Certified correlations of a spin-½ Heisenberg strip with one site, two triangles and two squares per cell

Each site n ∈ ℤ has a spin Sₙ of length ½ (ħ = 1), and

H = Σₙ [Sₙ·Sₙ₊₁ − 0.75 (Sₙ·Sₙ₊₂ + Sₙ·Sₙ₊₄)].

Bound the mean of O = Sₙ·Sₙ₊₃, averaged over n, in every ground state, and then other correlations.

Bounds, including those on probabilities, are rounded outwards (lower ones down, upper ones up). Widths and probabilities come from the printed bounds.

The spectrum of O runs from −0.75 to 0.25. A matrix-product state of bond dimension χ = 48 has energy at most U = −0.7328 per site. A ground state of H is a trial state for H + tΣₙO, so if that operator's energy is at least L(t), then t⟨O⟩ ≥ L(t) − U.

For t = 1, that operator is the sum of the translates of

K = 0.25 S₁·S₂ + 0.25 S₂·S₃ + 0.25 S₃·S₄ + 0.25 S₄·S₅ − 0.25 S₁·S₃ − 0.25 S₂·S₄ − 0.25 S₃·S₅ − 0.75 S₁·S₅ + 0.5 S₁·S₄ + 0.5 S₂·S₅.

The sectors of K begin at −1.2302 for total spin ½, −0.718 for 3/2 and 0.125 for 5/2. The lowest is a root of 512λ³ + 448λ² − 392λ − 207. So ⟨O⟩ ≥ (−1.231 + 0.7328)/1 ≥ −0.499.

For t = −1, take

K = 0.265 S₁·S₂ + 0.235 S₂·S₃ + 0.235 S₃·S₄ + 0.265 S₄·S₅ − 0.17 S₁·S₃ − 0.41 S₂·S₄ − 0.17 S₃·S₅ − 0.75 S₁·S₅ − 0.5 S₁·S₄ − 0.5 S₂·S₅.

The sectors of K begin at −0.5780 for total spin ½, −0.5778 for 3/2 and −0.375 for 5/2. So ⟨O⟩ ≤ (−0.578 + 0.7328)/(−1) ≤ −0.154.

Averaged over translations, any state's density matrix on S₁…S₉ has equal marginals on its first and last eight spins. Minimizing the energy over all such matrices, at round values of t picked with hindsight from the optimization below, gives:

t | L(t) | ⟨O⟩
−2 | −0.626 | ≤ −0.053
−1 | −0.534 | ≤ −0.198
−0.5 | −0.636 | ≤ −0.193
0.5 | −0.919 | ≥ −0.373
1 | −1.093 | ≥ −0.361
2 | −1.477 | ≥ −0.373

With t optimized for each side, and shown rounded, the interval closes as follows. Each row rests on separate certificates, which are not printed. Widths are fractions of the operator's spectral range.

cluster | L(0) | best t (lower, upper) | ⟨O⟩ | width | time
S₁…S₅ | −0.814 | 0.97, −0.778 | −0.498 to −0.165 | 33% | 0.06 s
S₁…S₆ | −0.814 | 0.97, −0.966 | −0.498 to −0.181 | 32% | 0.08 s
S₁…S₇ | −0.782 | 1.34, −0.80 | −0.390 to −0.201 | 19% | 0.1 s
S₁…S₈ | −0.782 | 1.34, −0.792 | −0.390 to −0.202 | 19% | 0.2 s
S₁…S₉ | −0.766 | 0.94, −0.77 | −0.360 to −0.202 | 16% | 0.6 s

Without any U, S₁…S₉ allows −0.501 to 0.25; with U = −0.62499 (χ = 1), −0.422 to −0.099; with U = −0.699 (χ = 2), −0.388 to −0.166; with U = −0.7236 (χ = 4), −0.369 to −0.191.

The same method bounds other means. The last two columns, from the density matrix that gives L(0) and from the trial state, are uncertified.

operator | spectral range | proved on S₁…S₉ | width | at L(0) | trial state
Sₙ·Sₙ₊₁ | 1 | −0.448 to −0.358 | 9.0% | −0.416 | −0.401
Sₙ·Sₙ₊₂ | 1 | 0.203 to 0.25 | 4.7% | 0.239 | 0.234
Sₙ·Sₙ₊₄ | 1 | 0.167 to 0.25 | 8.3% | 0.227 | 0.208
Sₙ·Sₙ₊₃ | 1 | −0.360 to −0.202 | 16% | −0.285 | −0.258
Sₙ·Sₙ₊₅ | 1 | −0.397 to −0.165 | 23% | −0.280 | −0.221
Sₙ·Sₙ₊₆ | 1 | 0.141 to 0.25 | 11% | 0.227 | 0.187
Sₙ·Sₙ₊₇ | 1 | −0.365 to −0.132 | 23% | −0.285 | −0.187

These averages over n have consequences. The spins Sₙ and Sₙ₊₁ are entangled for at least some n, as −0.358 < −0.25, the limit for separable states, and form a singlet with mean probability 60.8 to 69.8%.